Certified bond orders and spin correlations of the Petersen graph in the Hubbard model

The 10 sites have one orbital each, and the 15 bonds are 1–2–3–4–5, 1–5, 1–6, 2–7, 3–8, 4–9, 5–10, 6–8, 6–9, 7–9, 7–10 and 8–10. The Hamiltonian is H = −t Σ hᵢⱼ + U Σ nᵢ↑nᵢ↓, where hᵢⱼ = Σσ (c†ᵢσ cⱼσ + h.c.) hops along a bond. Here t = −1 and U = 8, so energies are in units of |t|.

Consider the lowest state of this finite lattice model with nine electrons and total spin S = Sᶻ = 1/2, or the equal mixture if there are several. We bound its expectation values of four local operators X, such as h₁₂, n₁↑n₁↓ and S₁·S₂. A bond's order is ⟨hᵢⱼ⟩/2.

Bounds are rounded outwards (lower ones down, upper ones up). Ratios and percentages come from the printed numbers.

The one-electron levels are −2 (four times), 1 (five times) and 3, so nine free electrons leave an open shell, with one in the five orbitals at 1. A Lanczos vector of spin 1/2 over 52,920 determinants shows that the lowest doublet has ⟨H⟩ ≤ −6.3884, against −4.3604 for the best determinant found, a correlation energy of 2.0280. So that doublet's ⟨X⟩ lies between the least and greatest values over all moments that obey its ceiling on ⟨H⟩, make ⟨A†B⟩ a positive semidefinite matrix, and have ⟨A†Z⟩ = 0 for Z = Σnᵢ − 9 and the total Sᶻ − 1/2 and S⁺. They are also invariant under the 120 permutations of the sites that preserve H. A and B run over 1, cᵢσ, nᵢ, nᵢ↑nᵢ↓, cᵢ↑cᵢ↓ and the spins Sᵢ and the families below, together with adjoints, spin-rotated images and i ↔ j.

level | added | moments | ⟨H⟩ ≥ | room under the ceiling | room/correlation energy | seconds for all X
1 | nᵢ↓cᵢ↑ on the 10 sites | 31 | −8.3227 | 1.9343 | 95% | 0.5
2 | Sᶻᵢcⱼ↑ + S⁻ᵢcⱼ↓ on the 15 bonds; Sᶻᵢcₖ↑ + S⁻ᵢcₖ↓ on the 30 pairs i, k two bonds apart | 145 | −6.9509 | 0.5625 | 28% | 6.0
3 | Sᵢ×Sⱼ on the 15 bonds; nᵢcⱼ↑ on the 15 bonds; three-site density matrices, ρ ⪰ 0 on the 30 connected triples; c†c and cc on all 45 pairs (the D, Q and G conditions) | 326 | −6.8314 | 0.4430 | 22% | 27
4 | stationarity conditions, ⟨[H, A†B]⟩ = 0, true of any eigenstate, for A and B of the form cᵢ↑ or nᵢ↓cᵢ↑ | 326 | −6.8193 | 0.4309 | 21% | 34

Each end of each interval on ⟨X⟩ has its own verified certificate.

X | level 1 | level 2 | level 3 | level 4 | symmetry-averaged trial state
h₁₂ | [−0.95, −0.44] | [−0.82, −0.50] | [−0.801, −0.527] | [−0.726, −0.572] | −0.648
n₁↑n₁↓ | [0.004, 0.097] | [0.015, 0.073] | [0.0189, 0.0702] | [0.0275, 0.0563] | 0.0416
S₁·S₂ | [−0.41, 0.21] | [−0.29, −0.06] | [−0.283, −0.092] | [−0.277, −0.096] | −0.210
S₁·S₃ | [−0.21, 0.11] | [−0.061, 0.050] | [−0.044, 0.048] | [−0.043, 0.047] | 0.015

No level proves that the spins on sites 1 and 3 are ferromagnetically correlated, as in the trial state. Stationarity narrows the intervals by 2% for S₁·S₃ up to 44% for n₁↑n₁↓.

A worse trial state raises the ceiling. At level 3 the interval for h₁₂ then grows like this:

ceiling raised by | room | interval | width/√room
0 | 0.4430 | [−0.801, −0.527] | 0.41
0.4 | 0.8430 | [−0.841, −0.465] | 0.41
1 | 1.4430 | [−0.881, −0.394] | 0.41
7 | 7.4430 | [−1.000, 0.041] | 0.38

From the first row to the third, the width goes as the room to the power 0.49, near the ½ expected if the least energy at fixed ⟨X⟩ is quadratic in ⟨X⟩.